Frustrating spins 5/2 on a fan of 3 triangles

All 5 sites have spin s = 5/2. H = Σ J Sᵢ·Sⱼ over 7 bonds:
J = 2 on 1–2, 3–4
J = 1 on 1–5, 4–5
J = x on 2–3, 2–5, 3–5
As x rises from 0, bound the first point x* at which the ground state's total spin changes.

Bounds are rounded outwards (lower ones down, upper ones up), and the intercepts and slopes of the states' lines are rounded up. Percentages come from the printed bounds.

Write H = A + xB. For x ≤ 0, Lieb–Mattis applies to the sublattices {1,4} and {2,3,5}, of spins 2×5/2 = 5 and 3×5/2 = 15/2, so S = 5/2. Let E be the lowest energy with S = 5/2, and F that of the other 12 sectors. Certified diagonalization (<0.1 s) gives, at x = 0:
S | multiplets | energy ≥ | slope ⟨B⟩ ≤
1/2 | 45 | −39.762 | 0.438
3/2 | 84 | −42.689 | 7.409
5/2 | 111 | −45.221 | 16.386
7/2 | 120 | −41.395 | 16.792
9/2 | 115 | −36.580 | 17.034
11/2 | 100 | −30.753 | 17.297
The 7 sectors left out have energy ≥ −23.939.

Split B into solvable pieces, with S(…) summing spins:
  0.5 S(2,3,5)² ≥ 0.5×(1/2)×(3/2) = 0.375
Subtract the squares' s(s+1) terms, 1.5×8.75 = 13.125. So B ≥ 0.375 − 13.125 = −12.75. By Weyl, F ≥ −42.689 − 12.75x while E's state at x = 0 gives E ≤ −45.22 + 16.386x, so x* ≥ 2.531/29.136 ≥ 0.0868.

E and F are concave, so they lie above their chords and below their states' lines ⟨A⟩ + x⟨B⟩. The spin holds while one of E's lines is under F's chords, and has changed once one of F's lines is under E's chords. A coarse scan first finds the spin changed at x = 0.5, so start there.
x = 0.5: E ≥ −38.455 with line −42.177 + 7.447x, and F ≥ −40.306 (S = 1/2) with line −38.856 − 2.897x.
  −45.22 + 16.386x minus F's chord is −2.531 at 0 and 3.279 at 0.5, so x* ≥ 0.5×2.531/5.81 ≥ 0.21.
  −38.856 − 2.897x minus E's chord is 6.365 at 0 and −1.8495 at 0.5, so x* ≤ 0.5×6.365/8.2145 ≤ 0.39.
x = 0.3: E ≥ −40.643 with line −44.698 + 13.52x, and F ≥ −40.827 (S = 3/2) with line −42.228 + 4.672x.
  −44.698 + 13.52x minus F's chord is −2.009 at 0 and 0.185 at 0.3, so x* ≥ 0.3×2.009/2.194 ≥ 0.2747.
  −42.228 + 4.672x minus E's chord is 2.993 at 0 and −0.1834 at 0.3, so x* ≤ 0.3×2.993/3.1764 ≤ 0.2827.
x = 0.28: E ≥ −40.9165 with line −44.7968 + 13.8589x, and F ≥ −40.9226 (S = 3/2) with line −42.3009 + 4.9229x.
  −44.7968 + 13.8589x minus F's chord is −2.1078 at 0 and 0.006292 at 0.28, so x* ≥ 0.28×2.1078/2.114092 ≥ 0.2791.
  −42.3009 + 4.9229x minus E's chord is 2.9201 at 0 and −0.005988 at 0.28, so x* ≤ 0.28×2.9201/2.926088 ≤ 0.2795.

So 0.2791 ≤ x* ≤ 0.2795. The width is 0.14% of the lower end, and Weyl's bound reached 31% of that end. To first order in x, S = 3/2 would cross at (−42.689 + 45.221)/(16.386 − 7.409) ≈ 0.282. Classical spins start to cant near 0.222. Further diagonalization finds a ground state with S = 3/2 at x = 0.28; S = 1/2 at x = 0.5, 1, 1.5, 2, 3, 5 and 10.